Three strictly correlated dipoles in a row of two model atoms

On a continuous line, the density ρ is a sum of normalized peaks, with weights 1.1 for exp(−1.5|x|) and 1.9 for exp(−2|x − 2|). Pairs at distance d repel with w = 1/d³. V is the least mean repulsion of any plan, a joint distribution of the three positions with density ρ.

Bounds on the repulsion are rounded outwards (lower ones down, upper ones up), but the terms of a sum to the nearest. Gaps come from the printed numbers.

Let N(x) be the mean number to the left of x. For falling, convex w, Seidl's plan is optimal (Colombo, De Pascale and Di Marino): draw t uniformly from (0, 1), and put the dipoles where N(x) = t, t + 1 and t + 2. It keeps the count in every interval as steady as whole numbers allow. Here the dipoles' territories meet at x = 0.75 and 1.99.

To bound its energy, cut t into K equal slices. Since w is convex, a pair's mean repulsion in a slice is at least w at its mean distance (Jensen), and at most the chord of w there, drawn across all distances that the positions' ranges allow (w at the least, if they are unbounded). For K = 5, with the chords from unrounded positions:
t | ranges of the positions | mean positions | repulsion ≥ | ≤
0 to 0.2 | −∞ to −0.69, 0.75 to 1.20, 1.99 to 2.10 | −1.35, 0.98, 2.04 | 0.079 + 0.026 + 0.840 ≥ 0.94 | 1.64
0.2 to 0.4 | −0.69 to −0.23, 1.20 to 1.51, 2.10 to 2.25 | −0.434, 1.366, 2.170 | 0.171 + 0.057 + 1.924 ≥ 2.15 | 3.29
0.4 to 0.6 | −0.23 to 0.04, 1.51 to 1.72, 2.25 to 2.45 | −0.0878, 1.6212, 2.3411 | 0.200 + 0.070 + 2.680 ≥ 2.95 | 4.51
0.6 to 0.8 | 0.04 to 0.33, 1.72 to 1.87, 2.45 to 2.80 | 0.177, 1.798, 2.605 | 0.235 + 0.070 + 1.903 ≥ 2.20 | 3.51
0.8 to 1 | 0.33 to 0.75, 1.87 to 1.99, 2.80 to ∞ | 0.53, 1.93, 3.31 | 0.364 + 0.047 + 0.381 ≥ 0.79 | 2.44

Averaging over the slices, with the last upper bound standing for V in gap/V:
K | V ≥ | V ≤ | gap/V | time
1 | 1.38 | no bound | – | 0.01 s
2 | 1.43 | 19.08 | 936% | <0.01 s
5 | 1.806 | 3.078 | 67% | 0.02 s
20 | 1.879 | 1.951 | 3.8% | 0.05 s
100 | 1.8850 | 1.8881 | 0.16% | 0.2 s
500 | 1.885296 | 1.885442 | 0.0077% | 1 s

The dual certificate is the Kantorovich potential u, whose slope at x is the leftward force from the other dipoles when one is at x. With u(−∞) = 0, uncertified and from unrounded positions:
x | ρ | N(x) | the others | u′ | u
−2.5 | 0.020 | 0.013 | 0.8, 2.0 | 0.03 | 0.04
−2 | 0.042 | 0.028 | 0.8, 2.0 | 0.06 | 0.06
−1.5 | 0.089 | 0.059 | 0.9, 2.0 | 0.11 | 0.10
−1 | 0.19 | 0.125 | 1.0, 2.1 | 0.21 | 0.18
−0.5 | 0.40 | 0.266 | 1.3, 2.1 | 0.34 | 0.32
0 | 0.86 | 0.567 | 1.7, 2.4 | 0.46 | 0.52
0.5 | 0.48 | 0.887 | 1.9, 3.1 | 0.79 | 0.81
1 | 0.44 | 1.106 | −1.1, 2.0 | 2.37 | 1.49
1.5 | 0.79 | 1.392 | −0.2, 2.2 | 9.75 | 4.19
2 | 1.9 | 2.023 | −2.1, 0.8 | −1.48 | 7.72
2.5 | 0.72 | 2.638 | 0.1, 1.8 | −9.62 | 3.52
3 | 0.27 | 2.865 | 0.5, 1.9 | −2.21 | 0.92
3.5 | 0.099 | 2.950 | 0.6, 2.0 | −0.58 | 0.33
4 | 0.037 | 2.981 | 0.7, 2.0 | −0.21 | 0.15

Moving the peaks, with their shapes fixed (K = 200):
centres | V ≥ | V ≤
0, 1 | 4.1019 | 4.1032
0, 1.5 | 2.57435 | 2.57529
0, 3 | 1.40490 | 1.40564
0, 4 | 1.28246 | 1.28318